Lowest level of a quantum-well structure with 500 meV barriers

In this cross-section the outer rectangles reach to infinity. The inner columns are 8, 8 and 3 nm wide, and the inner rows, from the top, 6 and 4 nm high.

  1    2    3    4    5
  6   [7]  [8]  [9] [10]
 11  [12]  13  [14]  15
 16   17   18  [19]  20

Brackets mark the well material, with V = 0 and effective mass m = 0.04. Elsewhere V = 500 meV and m = 0.08. Bound the lowest level E of −∇·c∇ + V in the plane, where c = (38.1/m) meV·nm², and its binding energy below the continuum of the quantum wells. Then bound the probabilities of some well-occupied rectangles.

Bounds, including those on the binding energy and probabilities, are rounded outwards (lower ones down, upper ones up). Gaps, binding energies and the probabilities' ranges come from the printed bounds.

In meV and nm, c = 952.5 in the well and 476.3 outside. Motion along any one column or row costs at least that line's one-dimensional lowest level ε.

line | well widths | ε ≥
column 1, 6, 11, 16 | no well | 500
column 2, 7, 12, 17 | 10 nm | 49
column 3, 8, 13, 18 | 6 nm | 97.8
column 4, 9, 14, 19 | unbounded | 0
column 5, 10, 15, 20 | 6 nm | 97.8
row 1, 2, 3, 4, 5 | no well | 500
row 6, 7, 8, 9, 10 | unbounded | 0
row 11, 12, 13, 14, 15 | 8 nm and 3 nm | 67.1
row 16, 17, 18, 19, 20 | 3 nm | 207

The outermost lines put the continuum's edge between 97.868 and 97.869. With ε as the potential along the other axis, and the smaller c throughout, the adiabatic bound is E ≥ 68.3 by columns and 48.1 by rows. Hard walls around an 8×10 nm rectangle give E ≤ 952.5×41π²/1600 ≤ 240.9, too high to show binding.

Hersch's method gives each shared border its own number p, and adds p∫ψ² over that border to the energy on one side and −p∫ψ² on the other, which changes nothing in total. Each rectangle then separates into intervals with these Robin coefficients at their ends (c∂ψ/∂n + pψ = 0), and E is at least the lowest rectangle's level. The table gives each interval's two coefficients and its ground state, with rounded constants and coordinates measured within the rectangle, and adds up the exact levels, each rounded down.

rectangle | x ends: ground state | y ends: ground state | level ≥
1 | (open, −310): exp(0.651x) | (−316, open): exp(−0.664y) | 500 − 201.8 − 209.7 = 88.5
2 | (310, 4): sin(0.170x + 0.26) | (−450, open): exp(−0.945y) | 500 + 13.8 − 425.2 = 88.6
3 | (−4, 38): cos(0.0831x + 0.10) | (−444, open): exp(−0.932y) | 500 + 3.2 − 414.0 = 89.2
4 | (−38, 32): cosh(0.0984(3−x) + 0.83) | (−440, open): exp(−0.924y) | 500 − 4.7 − 406.6 = 88.7
5 | (−32, open): exp(−0.0672x) | (−440, open): exp(−0.924y) | 500 − 2.2 − 406.6 = 91.2
6 | (open, −454): exp(0.953x) | (12, 316): sin(0.226(6−y) + 0.33) | 500 − 432.8 + 24.2 = 91.4
7 | (454, 50): sin(0.185x + 0.37) | (86, 450): sin(0.242(6−y) + 0.47) | 32.5 + 55.9 = 88.4
8 | (−50, 30): cosh(0.0673(8−x) + 0.51) | (368, 444): cos(0.312y − 0.89) | −4.4 + 92.7 = 88.3
9 | (−30, 78): cos(0.116x + 0.26) | (214, 440): sin(0.282(6−y) + 0.55) | 12.8 + 75.9 = 88.7
10 | (−78, open): exp(−0.0819x) | (398, 440): cos(0.316y − 0.92) | −6.4 + 94.9 = 88.5
11 | (open, −460): exp(0.966x) | (300, −12): sin(0.269y + 0.40) | 500 − 444.4 + 34.3 = 89.9
12 | (460, 238): sin(0.240x + 0.46) | (464, −86): sin(0.189y + 0.37) | 54.6 + 33.9 = 88.5
13 | (−238, −228): cosh(0.509(8−x) − 1.7) | (126, −368): cosh(0.774y + 0.36) | 500 − 123.5 − 285.5 = 91.0
14 | (228, 192): cos(0.363x − 0.58) | (370, −214): sinh(0.196y + 0.55) | 125.6 − 36.5 = 89.1
15 | (−192, open): exp(−0.403x) | (56, −398): cosh(0.837y + 0.14) | 500 − 77.5 − 333.9 = 88.6
16 | (open, −324): exp(0.680x) | (open, −300): exp(0.630y) | 500 − 220.5 − 189.0 = 90.5
17 | (324, 422): sin(0.300(8−x) + 0.33) | (open, −464): exp(0.974y) | 500 + 42.8 − 452.1 = 90.7
18 | (−422, −424): cosh(0.891x − 3.0) | (open, −126): exp(0.265y) | 500 − 377.9 − 33.4 = 88.7
19 | (424, 438): cos(0.494x − 0.73) | (open, −370): exp(0.388y) | 232.6 − 143.8 = 88.8
20 | (−438, open): exp(−0.920x) | (open, −56): exp(0.118y) | 500 − 402.9 − 6.6 = 90.5

Hence E ≥ 88.3, set by rectangle 8. Subdividing tightens this. Each row below uses the optimal p on its grid for the lower bound, and Rayleigh–Ritz with piecewise biquadratic functions for the upper one. Those end in exponential tails.

parts per inner side | per open side | numbers p | lower | upper | gap/binding | time
1 | 1 | 31 | 88.60 | 94.25 | 82% | 7 ms
2 | 2 | 142 | 89.82 | 91.50 | 24% | 20 ms
4 | 4 | 604 | 90.60 | 91.03 | 6.2% | 70 ms
8 | 8 | 2488 | 90.84 | 90.96 | 1.7% | 0.4 s
16 | 17 | 10676 | 90.916 | 90.943 | 0.39% | 3.6 s

It binds by 6.925 to 6.953 meV (the table divides by the first), where the adiabatic bound allows 29.6 and the certificate 9.6.

Add a potential ±v where the ground state has probability P. As a trial state it gives E(±v) ≤ E ± vP, so with E ≤ 90.943, Hersch's lower bounds on E(+v) and E(−v) confine P.

place | v | E(+v) ≥ | E(−v) ≥ | proved range of P | best trial state
7 | 2 | 91.499 | 90.155 | 27.8% to 39.4% | 33.6%
8 | 5 | 92.214 | 89.371 | 25.4% to 31.5% | 28.4%
12 | 5 | 91.480 | 90.146 | 10.7% to 16.0% | 13.3%
10 | 2 | 91.041 | 90.607 | 4.9% to 16.8% | 10.8%
the barrier | 5 | 91.153 | 90.535 | 4.2% to 8.2% | 6.2%